Delsarte–Yudin and Cohn–Woo three-point bounds for 70 particles on the sphere S¹¹ with the logarithmic repulsion −ln r

N = 70 classical particles lie on the unit sphere in ℝ¹², and r is the chord between two. The energy E sums −ln r over all 2415 pairs, and E₀ is its minimum.

Bounds are rounded outwards (lower ones down, upper ones up). The percentages that pairs and triples leave or close come from the printed bounds.

With t = x·y = 1 − r²/2, a pair has f(t) = −½ ln(2 − 2t). The zonal polynomials of S¹¹ are P₁ = t, P₂ = (12t² − 1)/11, P₃ = (14t³ − 3t)/11, P₄ = (224t⁴ − 84t² + 3)/143, … By the addition theorem, each structure factor S_k = 1 + (1/35) Σ_pairs P_k(t) is a sum of squares. For h = Σ c_k P_k,
E = 2450 c₀ − 35 h(1) + Σ_pairs (f − h) + 35 Σ_(k≥1) c_k S_k,
so E₀ ≥ 2450 c₀ − 35 h(1) if h ≤ f and c₁, c₂, … ≥ 0.

Where should h touch f? The uniform moments are ⟨t^j⟩ = 0, 1/12, 0, 1/56, … If S₁ to S_m vanished, a particle's 69 partners would have Σ t^j = 70⟨t^j⟩ − 1 = −1, 29/6, −1, 1/4, … up to j = m. Rule m, the Gauss or Radau quadrature for these sums, puts w partners at each root t of a polynomial. As f's derivatives are nonnegative, its Hermite interpolant there is an h ≤ f. Each has c_k ≥ 0, and proves E₀ ≥ 35 Σ w f. The last column is the rule's own 1 + Σ w P_(m+1)(t), which no real configuration can make negative. All entries are calculated from the unrounded t and w.
m | polynomial | t (w) | f(t) | lower bound | S_(m+1)
1 | 69t + 1 | −0.014 (69) | −0.3538 | −854.4 | −5.3
2 | (t + 1)(408t − 23) | −1 (4.63), 0.056 (64.37) | −0.6931, −0.3176 | −827.8 | −4.6
3 | 342t² + 66t − 23 | −0.373 (24.28), 0.180 (44.72) | −0.5051, −0.2472 | −816.186 | 0.42
At m = 4 the rule needs w = −0.55 at t = −1. Rule 3 has S₅ = 1.7, S₆ = 1.3, S₇ = 0.67, S₈ = 0.91, S₉ = 1.1, and nothing negative up to k = 16, so by duality those degrees add nothing.

For an explicit h of degree 3, round the nodes to −0.4, −0.4, 0.2, 0.2 (doubled where h is tangent). Calculated unrounded and shown to 6 decimals, f's divided differences are
order 0: −0.51481, −0.51481, −0.235002, −0.235002
order 1: 0.357143, 0.466346, 0.625
order 2: 0.182006, 0.264423
order 3: 0.137361
h = −0.51481 + 0.357143(t + 0.4) + 0.182006(t + 0.4)² + 0.137361(t + 0.4)²(t − 0.2)
= −0.347227 + 0.502748t + 0.264423t² + 0.137361t³
= −0.325192 + 0.532182 P₁ + 0.242387 P₂ + 0.107926 P₃.
Here f − h = (t + 0.4)²(t − 0.2)² f⁽⁴⁾(ξ)/24 ≥ 0, h(1) = 0.5573 and E₀ ≥ −816.23.

Could real particles follow rule 3? Call its shells A, B. The polynomials ℓ_a = Σ ℓ_ak P_k that are 1 on shell a and 0 on the others are 0.3256 − 1.807 P₁, 0.6744 + 1.807 P₁. Sums of their products would be uniform averages, so a pair in shell c, at t, would carry 70 Σ ℓ_ak ℓ_bk P_k(t)/n_k − ℓ_a(1)δ_bc − ℓ_b(1)δ_ac triangles with the other sides a and b, where n_k = 1, 12 counts harmonics. The table uses the unrounded t and ℓ.
ab on c | Gram determinant | count
AA on A | 0.478 | 3.277
AB on A | 0.739 | 19.999
BB on A | 0.772 | 24.725
AA on B | 0.739 | 10.855
AB on B | 0.772 | 13.421
BB on B | 0.914 | 30.303
The counts aren't all integers. About one particle, each of its B partners would see others at azimuthal cosines −0.419 (×13.421), 0.153 (×30.303), so (from the unrounded values) their structure factors on S¹⁰ would start 0, 0, 0.15, 0.8, 1.61, 1.07.

For three distinct particles x, y, z let u = x·y, v = x·z, p = y·z − uv and q = (1 − u²)(1 − v²). The zonal polynomials of the azimuths about x become Q₀ = 1, Q₁ = p, Q₂ = (11p² − q)/10, Q₃ = (13p³ − 3pq)/10, Q₄ = (65p⁴ − 26p²q + q²)/40, Q₅ = (17p⁵ − 10p³q + pq²)/8, … Averaged over triples, M_k[i, j] = 68⟨u^i v^j Q_k⟩ + ⟨u^(i+j) (1 − u²)^k⟩ is positive semidefinite, by the same addition theorem, and the Gram determinant requires q ≥ p². A semidefinite program adds this up to total degree D, and interval arithmetic verifies its bound.
D | moments | nearest shells t (w) with w > 0.06, uncertified | lower bound | seconds
6 | 22 | −0.37 (24.3), 0.18 (44.7) | no gain | 0.1
8 | 40 | −0.37 (24.3), 0.18 (44.7) | no gain | 0.4
10 | 66 | −0.37 (24.3), 0.18 (44.7) | no gain | 0.7
12 | 101 | −0.37 (24.3), 0.18 (44.7) | no gain | 1.7

The best of 459 numerical descents has, numerically, 38 kinds of site, with t from −0.554 to 0.313. Its verified energy gives −816.186 ≤ E₀ ≤ −815.796. Random positions average −779.60, so the correlation energy (the amount that the upper bound saves) is 36.20. Pairs alone leave 1.1% of the correlation energy. Triples close 0% of that at D = 6, 0% at D = 8, 0% at D = 10 and 0% at D = 12, leaving 1.1%.